The transverse-field Ising model on a polyhedron of 10 triangles and 2 pentagons, at Γ = 3

With Pauli matrices on 10 sites, H = C − Γ Σ Xᵢ and C = Σ J ZᵢZⱼ over 20 bonds:
J = 1 on 3–4, 5–6, 5–9, 5–10, 6–9, 7–8, 9–10
J = −1 on 1–2, 1–7, 1–8, 2–3, 2–4, 3–5, 3–6, 4–5, 4–10, 6–7, 7–9, 8–9, 8–10
Bound the lowest energy E₀.

Bounds are rounded outwards (lower ones down, upper ones up), and the values g(b) are rounded down before they are summed. Errors come from the printed bounds.

C is least, −8, in 28 configurations, such as {5} down, which frustrates 3–4, 3–5, 4–5, 6–9, 7–8, 9–10. So −8 − 10×3 = −38 ≤ E₀ ≤ −30, the energy with every X = 1. Give each site half of its bonds' energy, of size at most ½Σ|J|. Xᵢ anticommutes with that, so E₀ ≥ −2×√(3² + 1.5²) − 6×√(3² + 2²) − 2×√(3² + 2.5²) ≥ −36.152. That ignores frustration. Sharing out only 0.65C, and bounding the rest by C's minimum, E₀ ≥ −0.35×8 − 2×√(3² + 0.975²) − 6×√(3² + 1.3²) − 2×√(3² + 1.625²) ≥ −35.550.

No off-diagonal element is positive, so E₀ ≥ min Hψ/ψ over configurations, for any ψ > 0 (Barta). Take ψ = r^(C/2) with r = 0.871. If flipping site i raises C by 2bᵢ, then Hψ/ψ = Σ g(bᵢ) with g(b) = −b/2 − 3×0.871ᵇ, which is at least −4.004 at b = 5, −3.727 at 4, −3.483 at 3, −3.276 at 2, −3.113 at 1, −3 at 0, −2.945 at −1, −2.955 at −2, −3.041 at −3, −3.213 at −4, −3.485 at −5. The worst configuration at each value of C:
C | configurations | down spins of the worst | Hψ/ψ
−8 | 28 | {5} | 2g(3) + 4g(2) + 2g(1) + 2g(0) ≥ −32.296
−6 | 90 | {5,9} | 2g(4) + 2g(3) + 4g(0) + 2g(−1) ≥ −32.31
−4 | 172 | {3,4,5} | g(5) + g(3) + 2g(2) + g(1) + 2g(0) + g(−1) + 2g(−2) ≥ −32.007
−2 | 176 | {3} | g(4) + g(3) + 2g(2) + g(1) + g(0) + g(−1) + 2g(−2) + g(−3) ≥ −31.771
0 | 156 | {1…5,7,8} | g(5) + 2g(3) + 2g(0) + 4g(−2) + g(−3) ≥ −31.831
2 | 174 | {1,2,3,4,6,7,8} | g(4) + 2g(3) + 2g(0) + 2g(−2) + 2g(−3) + g(−4) ≥ −31.898
4 | 104 | {1,3,4,6,7} | g(4) + 2g(2) + 2g(−1) + 2g(−2) + 2g(−3) + g(−4) ≥ −31.374
6 | 48 | {3,4} | g(3) + 2g(2) + 2g(−1) + 2g(−2) + 2g(−4) + g(−5) ≥ −31.746
8 | 36 | {2,3,4,7} | g(4) + g(1) + g(−1) + 4g(−2) + g(−3) + g(−4) + g(−5) ≥ −31.344
10 | 22 | {1,2,3,4,7,8} | 2g(3) + 4g(−2) + 2g(−4) + 2g(−5) ≥ −32.182
12 | 12 | {1,3,4,7} | g(2) + g(0) + g(−1) + g(−2) + 2g(−3) + 3g(−4) + g(−5) ≥ −31.382
16 | 4 | {1,3,4,7,8} | g(1) + 2g(−2) + g(−3) + 4g(−4) + 2g(−5) ≥ −31.886
18 | 2 | {3,4,7,8} | 2g(−1) + 6g(−4) + 2g(−5) ≥ −32.138
So Barta's bound is E₀ ≥ −32.31.

The eigenvector certifies −31.37154 ≤ E₀ ≤ −31.37153. It has mean X ≈ 0.96, and weight ≈ 0.083 on the 28 minima of C. Optimized Barta and Rayleigh bounds, with sizes counted after symmetry, and errors from that upper end relative to the 1.37153 that it gains below −30:
  log ψ ∝ C (1 parameter): −32.292 (67%) and −31.356 (1.1%)
  a weight per bond (7 parameters): −32.099 (53%) and −31.359 (0.91%)
  + ZᵢZⱼ at distance 2 (14 parameters, 0.1 s): −31.500 (9.4%) and −31.37123 (0.022%)
  + all ZᵢZⱼ (16 parameters): −31.470 (7.2%) and −31.37137 (0.012%)
  + any function of each bᵢ (24 parameters, 0.1 s): −31.395 (1.7%) and −31.37152 (<0.01%)
Minimizing ⟨H⟩ subject only to ⟨O†O⟩ ≥ 0 needs no enumeration. It gives −31.411 (2.9%; 52 moments) with O spanned by 1 and single Paulis, −31.411 (2.9%; 132 moments) with bond ZZ too and −31.37249 (0.070%; 938 moments, 2 s) with all bond strings.

The two simple lower bounds at other fields, each retuned, with wC shared out among the sites and the rest bounded by C's minimum:
Γ | w | anticommutation ≥ | r | Barta ≥ | E₀ ≤
0.25 | 0.05 | −10.30 | 0.551 | −9.17 | −8.66
1 | 0.2 | −17.19 | 0.736 | −14.44 | −13.18
10 | 1 | −102.03 | 0.9537 | −100.87 | −100.46